The occupation of 2bg in trans-azomethane from density matrices under an energy cap

trans-Azomethane, C₂H₆N₂, has the SMILES C/N=N/C, whose order numbers its heavy atoms. The conformer taken has these (x, y, z) in Å and their images under x → −x and (y, z) → (−y, −z): C1 (0, 0.10, −1.80), N2 (0, −0.45, −0.43), H on C1 (−0.89, 0.73, −1.96), H on C1 (0, −0.73, −2.51). Ĥ is the Coulomb Hamiltonian of 6 electrons (26 more are frozen) in 8 orbitals: 6bu² 2au² 7ag² of Hartree–Fock (RHF) in cc-pVDZ, and the lowest 5 of the 10 virtual combinations closest to the STO-3G space. Its rounded integrals define a finite-basis problem, not the continuum one. Energies are in mEh, with totals counted from E(RHF) = −188.077 Eh. The Fock levels are 6bu −518 (35% on H), 2au −436, 7ag −372, 2bg 209, 7bu 536, 8ag 605, 8bu 623 (46% on H) and 3au 626 (51% on H). Percentages are uncertified weights of orbitals on atoms (all H together) and, below, of vectors in excitations i → a of the RHF determinant (only the largest are listed).

ψ is the lowest of 318 ¹Ag states (in C₂h), and A is the occupation of 2bg, the number of electrons in that orbital. Operators are projected on these states. Enclose ⟨A⟩ in ψ by semidefinite programs over the 319 elements of the one- and two-electron density matrices, given the electron number N, the spin S and an upper bound U on the energy. Bounds are rounded outwards. Widths are taken from the printed bounds; other table entries, intermediate steps and diagnostics use unrounded values.

The one-electron matrix of A has the rounded eigenvalues 0 (×7), 1. Filling the unrounded ones from either end with 3 pairs gives A₋ = 0 ≤ A ≤ A₊ = 2. Every state has ⟨O†O⟩ ≥ 0 for O ~ aa (D), a†a† (Q) and a†a (G), and ⟨O†O + OO†⟩ ≥ 0 for aaa (T1) and a†aa (T2). For O ~ a†a that keep its spin and spatial symmetry, the eigenstate ψ also obeys 5 Brillouin equations ⟨[Ĥ, O]⟩ = 0 (B) and, being the lowest, stability, ⟨[O†, [Ĥ, O]]⟩ ≥ 0 (St). So ⟨A⟩ lies between the extremes of A over all density matrices that pass these tests and have ⟨Ĥ⟩ ≤ U; no gap is needed. With U = −21.82, from full CI, verified dual solutions give these intervals, whose widths are in units of 0.0473, the distance from RHF's 0 to the uncertified true 0.0473:
conditions | largest block | seconds | energy ≥ | ⟨A⟩ | width
D and occupations ≤ 2 | 13 | 0.25 | −687 | [A₋, A₊] | 42
DQ | 13 | 0.36 | −40 | [0.00, 0.19] | 4.0
DQG | 18 | 0.56 | −23.4 | [0.024, 0.081] | 1.2
DQG + B | 18 | 0.46 | −23.4 | [0.024, 0.081] | 1.2
DQG + T1 + T2 | 132 | 12 | −21.876 | [0.042, 0.053] | 0.23
DQG + T1 + T2 + B | 132 | 12 | −21.876 | [0.042, 0.053] | 0.23

B removes under 3% of the DQG width. It cannot raise the energy bound, since the relaxed set is closed under orbital rotations. T1 and T2 take the distance from that bound to U from 1.58 to 0.056, for which a square-root law predicts a width of 0.057×√(0.056/1.58) ≈ 0.011; it is 0.011. Keeping occupations between 0 and 2, DQG + B gives [0.01, 0.12] without D, [0.020, 0.109] without Q and [0.00, 0.19] without G.

On states of this N and S, with the squares O†O sorted by O's spin, the DQG certificates read, with rounded multipliers, A − 0.024 ⪰ 0.00638(U − Ĥ) + squares, whose mean in ψ includes 51% from singlet G, 22% from singlet D and 12% from triplet G; and 0.081 − A ⪰ 0.0120(U − Ĥ) + squares, whose mean in ψ includes 45% from singlet G, 24% from singlet Q and 17% from triplet G. DQG's extreme one-electron density matrices (uncertified) differ most in:
element | of A | at the minimum | in ψ | at the maximum
2bg | 1 | 0.024 | 0.047 | 0.081
2au | 0 | 1.976 | 1.956 | 1.929
7ag | 0 | 1.995 | 1.993 | 1.985
7ag–8ag | 0 | 0.011 | 0.010 | 0.015
The minimum has a violated doublet T2 condition, led by a†(2bg) a(2bg) a(2au). The maximum has a violated doublet T2 condition, led by a†(2bg) a(2bg) a(2au).

Looser caps give these intervals, beside the extremes over genuine states under the same cap:
cap U | all ¹Ag states (uncertified) | DQG | DQG + B | DQG + B + St
none | – | [A₋, A₊] | [A₋, A₊] | [A₋, A₊]
0 (RHF) | [0.00, 0.22] | [A₋, 0.24] | [A₋, 0.24] | [A₋, 0.24]
−21.5 (CISD) | [0.035, 0.061] | [0.022, 0.085] | [0.022, 0.085] | [0.022, 0.085]
−21.82 (full CI) | [0.0449, 0.0497] | [0.024, 0.081] | [0.024, 0.081] | [0.024, 0.081]